Interstitial ordering on the NbO net, with V₁, V₂, V₃ and W

The infinite NbO net consists of the integer points (x, y, z) with one or two odd coordinates, with metric R² = x² + y² + z². Each site has an occupation n = 0 or 1, and H = Σ V nᵢnⱼ + Σ W nᵢnⱼnₖ, counting each pair once, with couplings labelled by symmetry class. The particles model guest atoms in the octahedral holes of a bcc metal, ignoring any lower symmetry of the host. W acts on every image of the right triangle (1,0,0), (0,1,0), (1,1,0) (4 per site).

class | R² | example | pairs per site
1 | 1 | (1,0,0) to (1,1,0) | 2
2 | 2 | (1,0,0) to (0,1,0) | 4
3 | 3 | (1,1,0) to (0,0,1) | 4

Bound the least energy per site E₀ at each filling θ from 0 to 1, for (V₁, V₂, V₃, W) = (3, 1, 1, 1), (8, 8, 9, −1), (6, 2, 4, −1), (4, 3, 1, −1) and (6, 4, 1, 2).

With spatial averages θ = ⟨n⟩, P = ⟨nᵢnⱼ⟩ and T = ⟨nᵢnⱼnₖ⟩, the energy per site is E = 2V₁P₁ + 4V₂P₂ + 4V₃P₃ + 4WT. An inequality that holds in every state of a small cluster can be averaged over all the cluster's symmetry images. That makes it a linear constraint on these moments in any configuration, periodic or not. Below, a, b, c, … are the values on a cluster's sites, in order, and brackets give the classes of their pairs. Coexisting domains of two structures attain the chord between their points (θ, E). Kanamori's method proves a chord to be E₀ by writing E minus the chord as a sum of nonnegative terms.

For (3, 1, 1, 1), E = 6P₁ + 4P₂ + 4P₃ + 4T. A search of periodic cells suggests these structures, with moments (θ, P₁, P₂, P₃, T):
I: the empty lattice; (0, 0, 0, 0, 0); E = 0
II: particles only at (0,1,0), with periods (2,0,0), (0,2,0), (0,0,2) (6-site cell); (1/6, 0, 0, 0, 0); E = 0
III: particles only at (1,0,0), (0,0,1), with periods (2,0,0), (0,2,0), (0,0,2) (6-site cell); (1/3, 0, 1/6, 0, 0); E = 2/3
IV: particles only where x + y + z ≡ 0 mod 2 (6-site cell); (1/2, 0, 1/2, 0, 0); E = 2
V: vacancies only where x + z ≡ 0 mod 2 (3-site cell); (2/3, 1/3, 1/3, 2/3, 0); E = 6
VI: vacancies only at (0,0,1), with periods (2,0,0), (0,2,0), (0,0,2) (6-site cell); (5/6, 2/3, 2/3, 2/3, 1/2); E = 34/3
VII: the full lattice; (1, 1, 1, 1, 1); E = 18

Chord I–II is exact, as E = 6P₁ + 4P₂ + 4P₃ + 4T ≥ 0.
On the octahedron a (1,0,0), b (0,1,0), c (1,1,0), d (0,0,1), e (1,0,1), f (0,1,1) [ac, ae, bc, bf, de, df in class 1; ab, ad, bd, ce, cf, ef in 2; af, be, cd in 3], the integer N = a+b+c+d+e+f has ⟨N⟩ = 6θ and ⟨N²⟩ = 6θ + 12P₁ + 12P₂ + 6P₃, so (N−1)(N−2) ≥ 0 gives L₁ = 1 − 6θ + 6P₁ + 6P₂ + 3P₃ ≥ 0.
Chord II–III is exact, as E − (4θ − 2/3) = (2/3)L₁ + 2P₁ + 2P₃ + 4T ≥ 0.
On the tetrahedron a (1,0,0), b (0,1,0), c (1,1,0), d (1,0,1) [ac, ad, bc in 1; ab, cd in 2; bd in 3], N = a+b+c+d has ⟨N⟩ = 4θ and ⟨N²⟩ = 4θ + 6P₁ + 4P₂ + 2P₃, so (N−1)(N−2) ≥ 0 gives L₂ = 1 − 4θ + 3P₁ + 2P₂ + P₃ ≥ 0.
Chord III–IV is exact, as E − (8θ − 2) = 2L₂ + 2P₃ + 4T ≥ 0.
On (1,0,0), (0,1,0), (1,1,0) [ac, bc in 1; ab in 2; abc in T], ⟨a(1−b)(1−c) + b(1−a)(1−c)⟩ = 2θ − 2P₁ − 2P₂ + 2T, so L₃ = θ − P₁ − P₂ + T ≥ 0.
On the sites of L₂, N = a+b+c+d has ⟨N⟩ = 4θ and ⟨N²⟩ = 4θ + 6P₁ + 4P₂ + 2P₃, so (N−2)(N−3) ≥ 0 gives L₄ = 3 − 8θ + 3P₁ + 2P₂ + P₃ ≥ 0.
On the tetrahedron a (1,0,0), b (0,1,0), c (1,1,0), d (1,0,1) [ac, ad, bc in 1; ab, cd in 2; bd in 3; abc, acd in T], L₅ = ⟨abcd + a(1−b)(1−c)(1−d) + bd(1−a)(1−c) + c(1−a)(1−b)(1−d)⟩ = 2θ − 4P₁ − 2P₂ + P₃ + 4T ≥ 0.
Chord IV–V is exact, as E − (24θ − 10) = (4/3)L₃ + (10/3)L₄ + (2/3)L₅ ≥ 0.
On the sites of L₃, L₆ = ⟨(1−a)(1−b)(1−c)⟩ = 1 − 3θ + 2P₁ + P₂ − T ≥ 0.
On the sites of L₁, N = a+b+c+d+e+f has ⟨N⟩ = 6θ and ⟨N²⟩ = 6θ + 12P₁ + 12P₂ + 6P₃, so (N−4)(N−5) ≥ 0 gives L₇ = 10 − 24θ + 6P₁ + 6P₂ + 3P₃ ≥ 0.
Chord V–VI is exact, as E − (32θ − 46/3) = 6L₃ + 2L₆ + (4/3)L₇ ≥ 0.
On (1,1,0), (0,0,1) [in class 3], L₈ = ⟨(1−a)(1−b)⟩ = 1 − 2θ + P₃ ≥ 0.
On (1,0,0), (0,1,0), (1,1,0) [ac, bc in class 1; abc in T], L₉ = ⟨c(1−a)(1−b)⟩ = θ − 2P₁ + T ≥ 0.
Chord VI–VII is exact, as E − (40θ − 22) = 14L₃ + 18L₆ + 4L₈ + 8L₉ ≥ 0.

So at chemical potential μ the ground state has θ = 1/6 for 0 < μ < 4, θ = 1/3 for 4 < μ < 8, θ = 1/2 for 8 < μ < 24, θ = 2/3 for 24 < μ < 32 and θ = 5/6 for 32 < μ < 40. A linear program at fixed θ also bounds E₀, starting from the range that the one-site moment leaves each term alone (Fréchet's inequalities). The table gives its bound at the θ of II, III, IV, V and VI as larger clusters are admitted, and the worst gap there, relative to the 2 by which IV beats a random arrangement with the same θ, which has E = 4.

θ | 1/6 | 1/3 | 1/2 | 2/3 | 5/6 | gap
each term alone (Fréchet) | 0 | 0 | 0 | 14/3 | 34/3 | 100%
plus L on ≤ 3 sites | 0 | 0 | 3/2 | 14/3 | 34/3 | 67%
plus L on ≤ 4 sites | 0 | 2/3 | 2 | 6 | 34/3 | 0
plus L on ≤ 6 sites | 0 | 2/3 | 2 | 6 | 34/3 | 0

For (8, 8, 9, −1), E = 16P₁ + 32P₂ + 36P₃ − 4T. The candidates are:
I: θ = 0, E = 0
II: θ = 1/6, E = 0
VIII: particles only at (0,0,1), (1,0,1), with periods (2,0,0), (0,2,0), (0,0,2) (6-site cell); (1/3, 1/6, 0, 0, 0); E = 8/3
IX: particles only where y ≡ 0 mod 2 (6-site cell); (1/2, 1/3, 1/6, 0, 1/6); E = 10
X: vacancies only at (0,0,1), (1,0,1), with periods (2,0,0), (0,2,0), (0,0,2) (6-site cell); (2/3, 1/2, 1/3, 1/3, 1/3); E = 88/3
VI: θ = 5/6, E = 54
VII: θ = 1, E = 80

On (1,0,0), (0,1,0), (1,1,0) [ab in class 2; abc in T], L₁₀ = ⟨ab(1−c)⟩ = P₂ − T ≥ 0.
Chord I–II is exact, as E = 4L₁₀ + 16P₁ + 28P₂ + 36P₃ ≥ 0.
Chord II–VIII is exact, as E − (16θ − 8/3) = (8/3)L₁ + 4L₁₀ + 12P₂ + 28P₃ ≥ 0.
On the rectangle a (0,1,0), b (1,1,0), c (0,0,1), d (1,0,1) [ab, cd in 1; ac, bd in 2; ad, bc in 3], N = a+b+c+d has ⟨N⟩ = 4θ and ⟨N²⟩ = 4θ + 4P₁ + 4P₂ + 4P₃, so (N−1)(N−2) ≥ 0 gives L₁₁ = 1 − 4θ + 2P₁ + 2P₂ + 2P₃ ≥ 0.
Chord VIII–IX is exact, as E − (44θ − 12) = 4L₉ + 8L₁₀ + 12L₁₁ + 12P₃ ≥ 0.
On the sites of L₁₁, N = a+b+c+d has ⟨N⟩ = 4θ and ⟨N²⟩ = 4θ + 4P₁ + 4P₂ + 4P₃, so (N−2)(N−3) ≥ 0 gives L₁₂ = 3 − 8θ + 2P₁ + 2P₂ + 2P₃ ≥ 0.
Chord IX–X is exact, as E − (116θ − 48) = 12L₈ + 4L₉ + 8L₁₀ + 12L₁₂ ≥ 0.
Chord X–VI is exact, as E − (148θ − 208/3) = 24L₆ + (4/3)L₇ + 32L₈ + 20L₉ ≥ 0.
Chord VI–VII is exact, as E − (156θ − 76) = 8L₃ + 40L₆ + 36L₈ + 28L₉ ≥ 0.
So θ = 1/6 for 0 < μ < 16, θ = 1/3 for 16 < μ < 44, θ = 1/2 for 44 < μ < 116, θ = 2/3 for 116 < μ < 148 and θ = 5/6 for 148 < μ < 156. At θ = 1/2 the linear program's bound, with Fréchet's inequalities always kept, drops from 10 to 6 without L₁₀. No other single L matters there.

For (6, 2, 4, −1), E = 12P₁ + 8P₂ + 16P₃ − 4T. The candidates are:
I: θ = 0, E = 0
II: θ = 1/6, E = 0
III: θ = 1/3, E = 4/3
IV: θ = 1/2, E = 4
XI: vacancies only at (0,1,0), (0,0,1), with periods (2,0,0), (0,2,0), (0,0,2) (6-site cell); (2/3, 1/3, 1/2, 1/3, 1/6); E = 38/3
VI: θ = 5/6, E = 22
VII: θ = 1, E = 32

Chord I–II is exact, as E = 4L₁₀ + 12P₁ + 4P₂ + 16P₃ ≥ 0.
On the sites of L₉, ⟨ac(1−b) + bc(1−a)⟩ = 2P₁ − 2T, so L₁₃ = P₁ − T ≥ 0.
Chord II–III is exact, as E − (8θ − 4/3) = (4/3)L₁ + 4L₁₃ + 12P₃ ≥ 0.
Chord III–IV is exact, as E − (16θ − 4) = 4L₁₁ + 4L₁₃ + 8P₃ ≥ 0.
Chord IV–XI is exact, as E − (52θ − 22) = 4L₆ + 12L₈ + 2L₁₂ ≥ 0.
Chord XI–VI is exact, as E − (56θ − 74/3) = 4L₆ + (2/3)L₇ + 14L₈ ≥ 0.
Chord VI–VII is exact, as E − (60θ − 28) = 4L₃ + 12L₆ + 16L₈ + 4L₉ ≥ 0.
So θ = 1/6 for 0 < μ < 8, θ = 1/3 for 8 < μ < 16, θ = 1/2 for 16 < μ < 52, θ = 2/3 for 52 < μ < 56 and θ = 5/6 for 56 < μ < 60.

For (4, 3, 1, −1), E = 8P₁ + 12P₂ + 4P₃ − 4T. The candidates are:
I: θ = 0, E = 0
II: θ = 1/6, E = 0
XII: particles only where x + y ≡ 0 mod 2 (3-site cell); (1/3, 0, 0, 1/3, 0); E = 4/3
IX: θ = 1/2, E = 4
X: θ = 2/3, E = 8
VII: θ = 1, E = 20

Chord I–II is exact, as E = 4L₁₀ + 8P₁ + 8P₂ + 4P₃ ≥ 0.
Chord II–XII is exact, as E − (8θ − 4/3) = (4/3)L₁ + 4L₁₀ ≥ 0.
On the tetrahedron a (1,0,0), b (0,1,0), c (1,1,0), d (0,0,1) [ac, bc in 1; ab, ad, bd in 2; cd in 3; abc in T], L₁₄ = ⟨acd + abd + bcd(1−a) + (1−a)(1−b)(1−c)(1−d)⟩ = 1 − 4θ + 2P₁ + 3P₂ + P₃ − T ≥ 0.
Chord XII–IX is exact, as E − (16θ − 4) = 4L₁₄ ≥ 0.
On (1,0,0), (0,1,0), (0,0,1) [all pairs in class 2], (a+b+c−1)(a+b+c−2) ≥ 0 gives L₁₅ = 1 − 3θ + 3P₂ ≥ 0.
On a (1,0,0), b (0,1,0), c (1,1,0), d (0,0,1), e (1,0,1), add these lines, whose means follow the arrows:
  −2(a + b + c + d + e) → −10θ
  2(ac + ae) + bc + de → 6P₁
  ab + ad + bd + ce → 4P₂
  be + cd → 2P₃
  −(abc + ade) − 2ace → −4T
Over 2⁵ states the least sum is −3, so L₁₆ = 3 − 10θ + 6P₁ + 4P₂ + 2P₃ − 4T ≥ 0.
Chord IX–X is exact, as E − (24θ − 8) = L₁₂ + 2L₁₅ + L₁₆ ≥ 0.
Chord X–VII is exact, as E − (36θ − 16) = 12L₆ + 4L₈ + 8L₉ ≥ 0.
So θ = 1/6 for 0 < μ < 8, θ = 1/3 for 8 < μ < 16, θ = 1/2 for 16 < μ < 24 and θ = 2/3 for 24 < μ < 36.

For (6, 4, 1, 2), E = 12P₁ + 16P₂ + 4P₃ + 8T. The candidates are:
I: θ = 0, E = 0
II: θ = 1/6, E = 0
XII: θ = 1/3, E = 4/3
XIII: particles only at (1,0,0), (0,1,0), (0,1,1), with periods (2,0,0), (0,2,0), (0,0,2) (6-site cell); (1/2, 1/6, 1/6, 1/3, 0); E = 6
V: θ = 2/3, E = 12
VI: θ = 5/6, E = 76/3
VII: θ = 1, E = 40

Chord I–II is exact, as E = 12P₁ + 16P₂ + 4P₃ + 8T ≥ 0.
Chord II–XII is exact, as E − (8θ − 4/3) = (4/3)L₁ + 4P₁ + 8P₂ + 8T ≥ 0.
On the sites of L₁, N = a+b+c+d+e+f has ⟨N⟩ = 6θ and ⟨N²⟩ = 6θ + 12P₁ + 12P₂ + 6P₃, so (N−2)(N−3) ≥ 0 gives L₁₇ = 1 − 4θ + 2P₁ + 2P₂ + P₃ ≥ 0.
Chord XII–XIII is exact, as E − (28θ − 8) = 2L₆ + 2L₁₅ + 4L₁₇ + 10T ≥ 0.
On the sites of L₁, N = a+b+c+d+e+f has ⟨N⟩ = 6θ and ⟨N²⟩ = 6θ + 12P₁ + 12P₂ + 6P₃, so (N−3)(N−4) ≥ 0 gives L₁₈ = 2 − 6θ + 2P₁ + 2P₂ + P₃ ≥ 0.
Chord XIII–V is exact, as E − (36θ − 12) = 2L₆ + 2L₁₅ + 4L₁₈ + 10T ≥ 0.
Chord V–VI is exact, as E − (80θ − 124/3) = 20L₃ + 28L₆ + (4/3)L₇ + 16L₉ ≥ 0.
Chord VI–VII is exact, as E − (88θ − 48) = 28L₃ + 44L₆ + 4L₈ + 24L₉ ≥ 0.
So θ = 1/6 for 0 < μ < 8, θ = 1/3 for 8 < μ < 28, θ = 1/2 for 28 < μ < 36, θ = 2/3 for 36 < μ < 80 and θ = 5/6 for 80 < μ < 88.

The searches whose results were kept took 2 s.